Effective mass along ∇x from the ground state's density, in a rectangular lattice with plane group p2gg

In the infinite continuum, H = −∇² + (∇²√ρ)/√ρ has ground state √ρ, where

ρ = 1 + 0.5 C₁ + 0.4 C₂ + 0.5 C₃
C₁ = cos x cos y
C₂ = cos 2y
C₃ = sin 2x sin y

The coordinates are the phases of the reciprocal basis vectors, in which ∇² = ∂x² + 0.5∂y². For small k along ∇x the lowest band is φ|k|². Bound φ = m/m*, which is also a mean-field condensate's superfluid fraction at this density.

Bounds are rounded outwards (lower ones down, upper ones up). Percentages come from the printed numbers.

For periodic u, the state √ρ exp(iκ(x + u)) has energy κ²J, where J = ⟨ρ|∇(x + u)|²⟩ is a mean over the cell. The best u is exact to order κ², so φ = min J. Subdividing the cell proves 0.06 ≤ ρ ≤ 1.91, so φ ≥ 0.06. By Cauchy–Schwarz, any conserved current also gives a lower bound. A uniform one gives φ ≥ 1/⟨1/ρ⟩ ≥ 0.65, and straight streamlines (Leggett) the mean of each line's harmonic mean, φ ≥ 0.82. At fixed x, ρ averages to 1, so no u(x) improves on φ ≤ 1.

Any u has a residual r = ∇·ρ∇(x + u), and correcting it would lower J by exactly ⟨r (−∇·ρ∇)⁻¹ r⟩. Replacing ρ there by its extremes puts the minimum between J − R/0.06 and J − R/1.91, where R = ⟨r (−∇²)⁻¹ r⟩. These ten waves are needed, with −∇²f = tf:

wave | t | mean square
f₁ = sin x cos y | 1.5 | 1/4
f₂ = cos 2x sin y | 4.5 | 1/4
f₃ = cos x sin 2y | 3 | 1/4
f₄ = sin 2x | 4 | 1/2
f₅ = sin x cos 3y | 5.5 | 1/4
f₆ = sin 2x cos 2y | 6 | 1/4
f₇ = cos 2x sin 3y | 8.5 | 1/4
f₈ = cos 3x sin 2y | 11 | 1/4
f₉ = sin 4x | 16 | 1/2
f₁₀ = sin 4x cos 2y | 18 | 1/4

∇x·∇C₁ = −f₁, ∇x·∇C₂ = 0 and ∇x·∇C₃ = 2 f₂. So u = 0 has r = −0.5 f₁ + f₂ and R = 0.5²×(1/4)/1.5 + 1²×(1/4)/4.5 ≈ 0.09722, giving −0.63 ≤ φ ≤ 0.95, which gains nothing from below. Next vary u in f₁ and f₂.

−∇·(C₁∇f₁) = (1/2) f₄ + (3/4) f₆
−∇·(C₂∇f₁) = (1/4) f₁ + (5/4) f₅
−∇·(C₃∇f₁) = −f₈
−∇·(C₁∇f₂) = (3/4) f₃ + (7/4) f₈
−∇·(C₂∇f₂) = −(7/4) f₂ + (11/4) f₇
−∇·(C₃∇f₂) = 2 f₉ − (9/4) f₁₀

With coefficients c₁ and c₂, J = 1 + 0.25 c₁ − 0.5 c₂ + 0.4 c₁² + 0.95 c₂². Near its minimum, u = −0.31 f₁ + 0.26 f₂ has J ≈ 0.895 and
r = −0.004 f₁ + 0.012 f₂ − 0.0975 f₃ + 0.0775 f₄ + 0.155 f₅ + 0.11625 f₆ − 0.286 f₇ − 0.3825 f₈ − 0.26 f₉ + 0.2925 f₁₀.
Then R ≈ 0.0122 (its largest parts being 27% from f₈, 20% from f₇ and 17% from f₉), so 0.69 ≤ φ ≤ 0.89. The best u has the symmetry of ∇x·∇ρ, and all such waves up to a cutoff give:

symmetrized waves in u | J ≤ | φ ≥ | φ ≤ | width/(1 − φ) | time
6 with t ≤ 4.5 | 0.90 | 0.71 | 0.89 | 144% | 0.8 ms
14 with t ≤ 12.5 | 0.887 | 0.798 | 0.884 | 69% | 0.6 ms
31 with t ≤ 27 | 0.878 | 0.856 | 0.878 | 18% | 2 ms
69 with t ≤ 61.5 | 0.8756 | 0.8716 | 0.8755 | 3.1% | 3 ms
152 with t ≤ 137 | 0.87495 | 0.87458 | 0.87494 | 0.29% | 2 ms
337 with t ≤ 301.5 | 0.874887 | 0.874873 | 0.874886 | 0.010% | 5 ms
440 with t ≤ 396 | 0.8748845 | 0.8748810 | 0.8748844 | 0.0027% | 12 ms

So 1.1430081 ≤ m*/m ≤ 1.1430126. Second order in ρ − 1 gives 1 − 0.09722, which is provably too high, by about 22% of 1 − φ. Along ∇y, φ lies in [0.879, 0.880], so that direction is lighter.

Changing the modulation gives:

ρ | second order | certified φ
1 + 0.25 C₁ + 0.2 C₂ + 0.25 C₃ | 0.976 | [0.974, 0.975]
1 − 0.25 C₁ − 0.2 C₂ − 0.25 C₃ | 0.976 | [0.975, 0.976]
1 + 0.4 C₂ + 0.5 C₃ | 0.944 | [0.923, 0.924]
1 + 0.5 C₁ + 0.5 C₃ | 0.903 | [0.893, 0.894]
1 + 0.5 C₁ + 0.4 C₂ | 0.958 | [0.958, 0.959]